Two-electron density-matrix bounds for chloroform (CHCl₃), (8e, 8o)

The model geometry is C3v, with these bond lengths in Å: each C–Cl 1.77; C–H 1.09. Angle: Cl1–C–Cl2 110°. H is the Coulomb Hamiltonian of 8 electrons in the 8 natural orbitals of a ¹A′ CASSCF/cc-pVDZ solution, with 25 inner orbitals (15 a′, 10 a″) kept full. This finite model is defined by its integrals in double precision, and its lower bounds say nothing about the continuum.

Orbitals (Cs labels; main atomic weights):
1 (a′): σ(C–H); C 2s 38%, H 1s 34%
2 (a′): σ(C–Cl1); Cl1 3p 40%, C 2p 39%
3 (a″): σ(C–Cl2, C–Cl3); Cl2/Cl3 3p 60%, C 2p 39%
4 (a′): σ(C–Cl, C–H); Cl 3p 45%, C 2p 34%
5 (a′): σ*(C–Cl); Cl 3p 46%, C 2s 31%
6 (a′): σ*(C–Cl1); C 2p 49%, Cl1 3p 23%
7 (a″): σ*(C–Cl2, C–Cl3); C 2p 49%, Cl2/Cl3 3p 36%
8 (a′): σ*(C–H); H 1s 55%, C 2p 24%

The determinant Φ with occupations |22220000⟩ lies at −1416.9362 hartree. E is H's lowest singlet eigenvalue, in millihartree (mEh) from there, and −E will be called the correlation energy. How closely does each positivity condition bound E, and what does it forbid?

Energy bounds are rounded outwards (lower ones down, upper ones up). The gaps and percentages that follow come from the printed numbers, and are rounded down where marked ≥.

⟨H⟩ is linear in the one- and two-electron density matrices (the moments), so its minimum under conditions that every state obeys is a lower bound, here certified in interval arithmetic. The minimizing moments are called the optimum. With annihilators a, occupations n = a†a and their total N, ⟨B†B⟩ ≥ 0 for any linear combination B of monomials aa (D), a†a† (Q) or a†a (G). For aaa (T1) or a†aa (T2), the three-electron terms cancel in ⟨B†B + BB†⟩ ≥ 0. The moments are spin-invariant, and obey the sum rules ⟨X(N − 8)⟩ = ⟨XS_z⟩ = 0 for X = 1 or a†a. So the 8 electrons form 10 singlet and 18 triplet pairs, as do the 8 holes. The 616 distinct moments fill blocks of these sizes.
operators | A′ | A″
D, Q, spin 0 | 24 | 12
D, Q, spin 1 | 16 | 12
G, spin 0 | 40 | 24
G, spin 1 | 40 | 24
T1, spin 1/2 | 94 | 74
T1, spin 3/2 | 26 | 30
T2, spin 1/2 | 288 | 224
T2, spin 3/2 | 120 | 104

H couples Φ by V = 143 mEh to a function with occupations |21211100⟩ that lies Δ = 1539 above it, so those two alone reach about Δ/2 − √(V² + Δ²/4) = −13. Full CI (924 ¹A′ functions) gives a state Ψ with the leading weights |22220000⟩ 0.946, |21211100⟩ 0.0067, |22111010⟩ 0.0067, |20220200⟩ 0.0047, |22020020⟩ 0.0047, |21120110⟩ 0.0045 and occupations 1.980, 1.970, 1.970, 1.969, 0.034, 0.028, 0.028, 0.021. Ψ proves E ≤ −96.147 and is numerically exact, so a lower bound's gap to that is its own slack. Among cheaper upper bounds, CISD (87 functions) gives −90.8, CISDT (299 functions) gives −91.7 and CISDTQ (625 functions) gives −95.92.

In the ladder, Pauli caps each spin orbital at one electron. An eigenvalue is the least value of a condition's mean square over B with coefficients of norm 1, and the last column has those below −10⁻⁵ of the next two conditions, at each optimum.
conditions | E ≥ | gap | gap over −E | seconds | eigenvalues
D | −2641 | 2544.853 | 2647% | 0.1 | Q −2.0, G −7.0
D+Pauli | −1791 | 1694.853 | 1763% | 0.2 | Q −0.98, G −2.4
DQ | −607 | 510.853 | 531% | 0.2 | G −1.6, T1 −0.24
DG | −111.45 | 15.303 | 16% | 0.3 | Q −0.029, T1 −0.027
DQG | −108.91 | 12.763 | 13% | 0.4 | T1 −0.0099, T2 −0.016
DQG+T1 | −99.38 | 3.233 | 3.4% | 0.8 | T2 −0.0021
DQG+T2 | −96.513 | 0.366 | 0.38% | 4.8 | –
DQG+T1+T2 | −96.513 | 0.366 | 0.38% | 5.7 | –

D alone lets orbital 1 [σ(C–H)] hold 3.38 electrons, and Pauli closes 33% of the D gap.

The D+Pauli optimum violates Q, for example on orbital 1 [σ(C–H)]. For B = a†₁↑a†₁↓, B†B = (1−n₁↑)(1−n₁↓) = 1 − n₁↑ − n₁↓ + n₁↑n₁↓ has the mean 0.005 in Ψ, but −0.378 in that optimum. In all, Q closes 70% of the D+Pauli gap. Imposing this inequality alone gives E ≥ −1773, or 1.5% of the gain from Q.

The DQ optimum violates G, for example on orbitals 5 [σ*(C–Cl)] and 8 [σ*(C–H)]. For B = a†₅↑a₈↓, B†B = (1−n₅↑)n₈↓ = n₈↓ − n₅↑n₈↓ has the mean 0.010 in Ψ, but −0.047 in that optimum. In all, G closes 98% of the DQ gap. Imposing this inequality alone gives E ≥ −604, or 0.6% of the gain from G. All of G on these 2 orbitals gives E ≥ −602, or 1.0% of that gain.

The DG optimum violates Q, for example on orbitals 2 [σ(C–Cl1)], 3 [σ(C–Cl2, C–Cl3)] and 6 [σ*(C–Cl1)]. Take B₁ = a†₆↑a†₆↓, B₂ = a†₃↑a†₃↓ and B₃ = a†₂↑a†₂↓.
rounded mean of | Ψ | DG
B₁†B₁ = (1−n₆↑)(1−n₆↓) = 1 − n₆↑ − n₆↓ + n₆↑n₆↓ | 0.9779 | 0.9797
B₂†B₂ = (1−n₃↑)(1−n₃↓) = 1 − n₃↑ − n₃↓ + n₃↑n₃↓ | 0.0072 | 0.0070
B₃†B₃ = (1−n₂↑)(1−n₂↓) = 1 − n₂↑ − n₂↓ + n₂↑n₂↓ | 0.0072 | 0.0070
B₁†B₂ = a₆↓a₆↑a†₃↑a†₃↓ = a†₃↑a†₃↓a₆↓a₆↑ | −0.0110 | −0.0231
B₁†B₃ = a₆↓a₆↑a†₂↑a†₂↓ = a†₂↑a†₂↓a₆↓a₆↑ | −0.0698 | −0.0840
B₂†B₃ = a₃↓a₃↑a†₂↑a†₂↓ = a†₂↑a†₂↓a₃↓a₃↑ | 0.0024 | −0.0054
For B = B₁ + 5B₂ + 7B₃, the last column gives ⟨B†B⟩ = 0.9797 + 25×0.0070 + 49×0.0070 − 10×0.0231 − 14×0.0840 − 70×0.0054 = −0.2873, against 0.5915 in Ψ. In all, Q closes 17% of the DG gap. Imposing this 3×3 block alone gives E ≥ −111.40, or 2.0% of the gain from Q. All of Q on these 3 orbitals gives E ≥ −111.40, or 2.0% of that gain.

The DQG optimum violates T1, for example on orbitals 1 [σ(C–H)], 2 [σ(C–Cl1)], 6 [σ*(C–Cl1)] and 8 [σ*(C–H)]. Take B₁ = a₈↓a₈↑a₂↑ and B₂ = a₈↓a₆↑a₁↑ (braces are anticommutators).
rounded mean of | Ψ | DQG
{B₁†, B₁} = n₂↑n₈↑n₈↓ + (1−n₂↑)(1−n₈↑)(1−n₈↓) = 1 − n₂↑ − n₈↑ − n₈↓ + n₂↑n₈↑ + n₂↑n₈↓ + n₈↑n₈↓ | 0.0212 | 0.0213
{B₂†, B₂} = n₁↑n₆↑n₈↓ + (1−n₁↑)(1−n₆↑)(1−n₈↓) | 0.0038 | 0.0005
{B₁†, B₂} = [n₈↓ + (1−n₈↓)]a†₂↑a†₈↑a₆↑a₁↑ = a†₂↑a†₈↑a₆↑a₁↑ | 0.0060 | 0.0071
In the last column the cross term's size exceeds the Cauchy–Schwarz limit √(0.0213×0.0005) = 0.0033. For B = B₁ − 3B₂, ⟨B†B + BB†⟩ = 0.0213 + 9×0.0005 − 6×0.0071 = −0.0168, against 0.0194 in Ψ. In all, T1 closes 75% of the DQG gap. Imposing this 2×2 block alone gives E ≥ −108.78, or 1.4% of the gain from T1. All of T1 on these 4 orbitals gives E ≥ −108.46, or 4.7% of that gain.

The DQG optimum violates T2, for example on orbitals 1 [σ(C–H)], 5 [σ*(C–Cl)] and 8 [σ*(C–H)]. Take B₁ = a†₁↓a₈↑a₁↑ and B₂ = a†₈↓a₈↑a₅↑.
rounded mean of | Ψ | DQG
{B₁†, B₁} = n₁↑(1−n₁↓)n₈↑ + (1−n₁↑)n₁↓(1−n₈↑) = n₁↓ − n₁↑n₁↓ + n₁↑n₈↑ − n₁↓n₈↑ | 0.0028 | 0.0011
{B₂†, B₂} = n₅↑n₈↑(1−n₈↓) + (1−n₅↑)(1−n₈↑)n₈↓ | 0.0026 | 0.0009
{B₁†, B₂} = [n₈↑ + (1−n₈↑)]a†₁↑a†₈↓a₅↑a₁↓ = a†₁↑a†₈↓a₅↑a₁↓ | −0.0014 | −0.0023
In the last column the cross term's size exceeds the Cauchy–Schwarz limit √(0.0011×0.0009) = 0.0010. For B = B₁ + B₂, ⟨B†B + BB†⟩ = 0.0011 + 0.0009 − 2×0.0023 = −0.0026, against 0.0026 in Ψ. In all, T2 closes 97% of the DQG gap. Imposing this 2×2 block alone gives E ≥ −108.79, or 1.0% of the gain from T2. All of T2 on these 3 orbitals gives E ≥ −108.61, or 2.4% of that gain.

The DQG+T1 optimum violates T2, for example on orbitals 2 [σ(C–Cl1)], 5 [σ*(C–Cl)], 6 [σ*(C–Cl1)], 7 [σ*(C–Cl2, C–Cl3)] and 8 [σ*(C–H)]. Take B₁ = a†₇↓a₇↑a₆↑, B₂ = a†₅↓a₆↑a₅↑, B₃ = a†₂↓a₆↑a₂↑ and B₄ = a†₈↓a₈↑a₆↑.
rounded mean of | Ψ | DQG+T1
{B₁†, B₁} = n₆↑n₇↑(1−n₇↓) + (1−n₆↑)(1−n₇↑)n₇↓ = n₇↓ + n₆↑n₇↑ − n₆↑n₇↓ − n₇↑n₇↓ | 0.006291 | 0.006038
{B₂†, B₂} = n₅↑(1−n₅↓)n₆↑ + (1−n₅↑)n₅↓(1−n₆↑) | 0.005832 | 0.004883
{B₃†, B₃} = n₂↑(1−n₂↓)n₆↑ + (1−n₂↑)n₂↓(1−n₆↑) | 0.003712 | 0.003718
{B₄†, B₄} = n₆↑n₈↑(1−n₈↓) + (1−n₆↑)(1−n₈↑)n₈↓ | 0.002296 | 0.002130
{B₁†, B₂} = −[n₆↑ + (1−n₆↑)]a†₅↓a†₇↑a₇↓a₅↑ = −a†₅↓a†₇↑a₇↓a₅↑ | 0.003668 | 0.003684
{B₁†, B₃} = −[n₆↑ + (1−n₆↑)]a†₂↓a†₇↑a₇↓a₂↑ = −a†₂↓a†₇↑a₇↓a₂↑ | −0.000783 | −0.000789
{B₁†, B₄} = [n₆↑ + (1−n₆↑)]a†₇↑a†₈↓a₈↑a₇↓ = a†₇↑a†₈↓a₈↑a₇↓ | −0.000616 | −0.000909
{B₂†, B₃} = [n₆↑ + (1−n₆↑)]a†₂↓a†₅↑a₅↓a₂↑ = a†₂↓a†₅↑a₅↓a₂↑ | 0.001162 | 0.001599
{B₂†, B₄} = −[n₆↑ + (1−n₆↑)]a†₅↑a†₈↓a₈↑a₅↓ = −a†₅↑a†₈↓a₈↑a₅↓ | 0.000292 | 0.000703
{B₃†, B₄} = −[n₆↑ + (1−n₆↑)]a†₂↑a†₈↓a₈↑a₂↓ = −a†₂↑a†₈↓a₈↑a₂↓ | −0.000319 | −0.000607
For B = 5B₁ − 6B₂ + 4B₃ + 5B₄, the last column gives ⟨B†B + BB†⟩ = 25×0.006038 + 36×0.004883 + 16×0.003718 + 25×0.002130 − 60×0.003684 − 40×0.000789 − 50×0.000909 − 48×0.001599 − 60×0.000703 − 40×0.000607 = −0.001786, against 0.115763 in Ψ. In all, T2 closes 89% of the DQG+T1 gap. Imposing this 4×4 block alone gains next to nothing. All of T2 on these 5 orbitals gains next to nothing.

The optima's moments, here and above, are uncertified. In this selection, n with no arrow counts both spins, and S is an orbital's spin.
rounded mean of | Ψ | DQG+T1+T2 | DQG+T1 | DQG | DQ
n₁ | 1.980 | 1.980 | 1.979 | 1.974 | 1.802
n₂, n₃ | 1.970 | 1.969 | 1.968 | 1.966 | 1.796
n₄ | 1.969 | 1.969 | 1.967 | 1.965 | 1.802
n₅ | 0.034 | 0.034 | 0.037 | 0.036 | 0.199
n₆, n₇ | 0.028 | 0.029 | 0.030 | 0.034 | 0.204
n₈ | 0.021 | 0.021 | 0.022 | 0.026 | 0.198
a†₆↑a†₆↓a₂↓a₂↑ | −0.070 | −0.070 | −0.074 | −0.079 | −0.305
a†₈↑a†₈↓a₁↓a₁↑ | −0.067 | −0.068 | −0.068 | −0.075 | −0.156
a†₅↑a†₅↓a₄↓a₄↑ | −0.065 | −0.065 | −0.073 | −0.077 | −0.215
S₂·S₆ | −0.006 | −0.006 | −0.006 | −0.005 | −0.011
S₄·S₅ | −0.006 | −0.006 | −0.005 | −0.003 | −0.002

So −96.513 ≤ E ≤ −96.147. CISD provably holds at least 90.8/108.91 ≥ 83.3% of the correlation energy by DQG, and 90.8/96.513 ≥ 94.0% by DQG+T1+T2.